Rydberg blockade on a 21-site fragment of the simple cubic lattice, at detuning Δ = 1

Among 21 atoms, the blockaded pairs are 1–2, 1–3, 1–8, 2–4, 2–9, 3–4, 3–10, 4–5, 4–6, 4–11, 5–7, 5–12, 6–7, 6–13, 7–14, 8–9, 8–10, 8–15, 9–11, 9–16, 10–11, 10–17, 11–12, 11–13, 11–18, 12–14, 12–19, 13–14, 13–20, 14–21, 15–16, 15–17, 16–18, 17–18, 18–19, 18–20, 19–21, 20–21. No such pair may be doubly excited. In units of half the Rabi frequency, H = −Σ σˣᵢ − Δk on the allowed configurations, where k counts excited atoms and Δ = 1. Bound the lowest energy E₀.

Bounds, including those on Hψ/ψ, ⟨k⟩ and the cliques' levels, are rounded outwards (lower ones down, upper ones up). Widths come from the printed bounds.

Keeping the blockade only inside the cliques {1,8}, {2,9}, {3}, {4,6}, {5,7}, {10,17}, {11,18}, {12,19}, {13,20}, {14,21}, {15,16} enlarges the space, which can only lower the energy. Each clique is then a superatom whose drive grows as √size, with lowest level −(1 + √(1 + 4×2))/2 = −2 and −(1 + √(1 + 4×1))/2 > −1.619, so E₀ ≥ −10×2 − 1.619 = −21.619.

Off-diagonal elements are ≤ 0, so E₀ ≥ min Hψ/ψ for any ψ > 0 (Barta). The N(k) configurations with k excitations leave at most F(k) atoms free to be excited. Take ψ = 1.03ᵏ. Then Hψ/ψ (last column) is lowest for an excited set that leaves the most free:
k | N | such a set | its free atoms | F | −k/1.03 − k − 1.03F ≥
0 | 1 | {} | {1…21} | 21 | −21.63
1 | 21 | {1} | {4,5,6,7,9…21} | 17 | −19.49
2 | 172 | {2,3} | {5,6,7,8,11…21} | 15 | −19.4
3 | 715 | {2,3,8} | {5,6,7,11,12,13,14,16…21} | 13 | −19.31
4 | 1651 | {1,9,10,15} | {4,5,6,7,12,13,14,18,19,20,21} | 11 | −19.22
5 | 2203 | {2,3,8,16,17} | {5,6,7,11,12,13,14,19,20,21} | 10 | −20.16
6 | 1744 | {2,3,5,8,16,17} | {6,11,13,14,19,20,21} | 7 | −19.04
7 | 858 | {2,3,5,6,8,11,16} | {14,17,19,20,21} | 5 | −18.95
8 | 290 | {2,3,5,6,8,11,16,17} | {14,19,20,21} | 4 | −19.89
9 | 71 | {2,3,5,6,8,11,14,16,17} | {19,20} | 2 | −19.8
10 | 12 | {2,3,5,6,8,11,14,16,17,19} | {20} | 1 | −20.74
11 | 1 | {2,3,5,6,8,11,14,16,17,19,20} | {} | 0 | −21.68
So this ψ gives E₀ ≥ −21.68. From above, ψ = 2.2ᵏ weights the rows by N×4.84ᵏ, mostly k = 5 (1.5%), k = 6 (5.7%), k = 7 (13.6%), k = 8 (22.3%), k = 9 (26.4%), k = 10 (21.6%) and k = 11 (8.7%). The unrounded weights give ⟨k⟩ ≥ 8.651, so E₀ ≤ −(1 + 2/2.2)⟨k⟩ ≤ −16.51.

Now let ψ be any function of k. Barta gives E₀ ≥ −19.47 if every ratio r(k) = ψ(k+1)/ψ(k) has F(k)r(k) ≤ 19.47 − k − k/r(k−1). Rounding each down:
  r(0) = 19.47/21 → 0.927
  r(1) = (19.47 − 1 − 1/0.927)/17 → 1.023
  r(2) = (19.47 − 2 − 2/1.023)/15 → 1.034
  r(3) = (19.47 − 3 − 3/1.034)/13 → 1.043
  r(4) = (19.47 − 4 − 4/1.043)/11 → 1.057
  r(5) = (19.47 − 5 − 5/1.057)/10 → 0.973
  r(6) = (19.47 − 6 − 6/0.973)/7 → 1.043
  r(7) = (19.47 − 7 − 7/1.043)/5 → 1.151
  r(8) = (19.47 − 8 − 8/1.151)/4 → 1.129
  r(9) = (19.47 − 9 − 9/1.129)/2 → 1.249
  r(10) = (19.47 − 10 − 10/1.249)/1 → 1.463
and finally 19.47 − 11 − 11/1.463 ≈ 0.95 ≥ 0. This is a tridiagonal eigenproblem with squared off-diagonals (k+1)F(k) = 21, 34, 45, 52, 55, 60, 49, 40, 36, 20, 11. Rayleigh's upper bound replaces F(k) by its mean (k+1)N(k+1)/N(k), giving 21, 2²×172/21 ≈ 32.8, 3²×715/172 ≈ 37.4, 4²×1651/715 ≈ 36.9, 5²×2203/1651 ≈ 33.4, 6²×1744/2203 ≈ 28.5, 7²×858/1744 ≈ 24.1, 8²×290/858 ≈ 21.6, 9²×71/290 ≈ 19.8, 10²×12/71 ≈ 16.9, 11²×1/12 ≈ 10.1.

Or each excited atom brings its own factor:
atoms | neighbours | factor | true occupation ≈
1, 7, 15, 21 | 1: {2,3,8} | 0.9 | 0.002
2, 3, 5, 6, 16, 17, 19, 20 | 2: {1,4,9} | 1.09 | 0.72
8, 14 | 8: {1,9,10,15} | 1.09 | 0.71
9, 10, 12, 13 | 9: {2,8,11,16} | 0.9 | 0.0003
4, 18 | 4: {2,3,5,6,11} | 0.9 | <0.0001
11 | 11: {4,9,10,12,13,18} | 1.09 | 0.72
Of the 7739 configurations, none is worse than the first of these three:
  {1,4,7,9,10,12,13,15,18,21} excited, none free: −10 − 10/0.9 ≥ −21.112
  {2,3,5,6,8,11,14,16,17,19,20} excited, none free: −11 − 11/1.09 ≥ −21.092
  none excited, all free: −10×0.9 − 11×1.09 ≥ −20.990
So E₀ ≥ −21.112, against −21.68 with one factor.

Barta's and Rayleigh's bounds, each optimized separately, with parameters counted after symmetry and widths relative to the 6.828 that driving provably gains below −11:
  ψ(k), from the two tridiagonal eigenvalues (11 parameters): [−19.4605, −16.5497], 43%
  a factor per excited atom (6 parameters): [−21.0632, −17.8264], 47%
  × a function of k (16 parameters, 0.1 s): [−19.1282, −17.8268], 19%
  × a factor per free atom (22 parameters, 0.4 s): [−17.9440, −17.8279], 1.7%
  × second-neighbour pair factors (35 parameters, 0.6 s): [−17.8575, −17.8280], 0.43%
  eigenvector (all 7739 configurations): [−17.8281, −17.8280]

Elsewhere ψ(k) gives [−4.45, −4.28] at Δ = −4, [−13.65, −10.91] at Δ = 0, [−27.26, −25.84] at Δ = 2 and [−220.55, −220.50] at Δ = 20. For large Δ the ends approach −11Δ − 11/Δ and −11Δ − 10.1/Δ.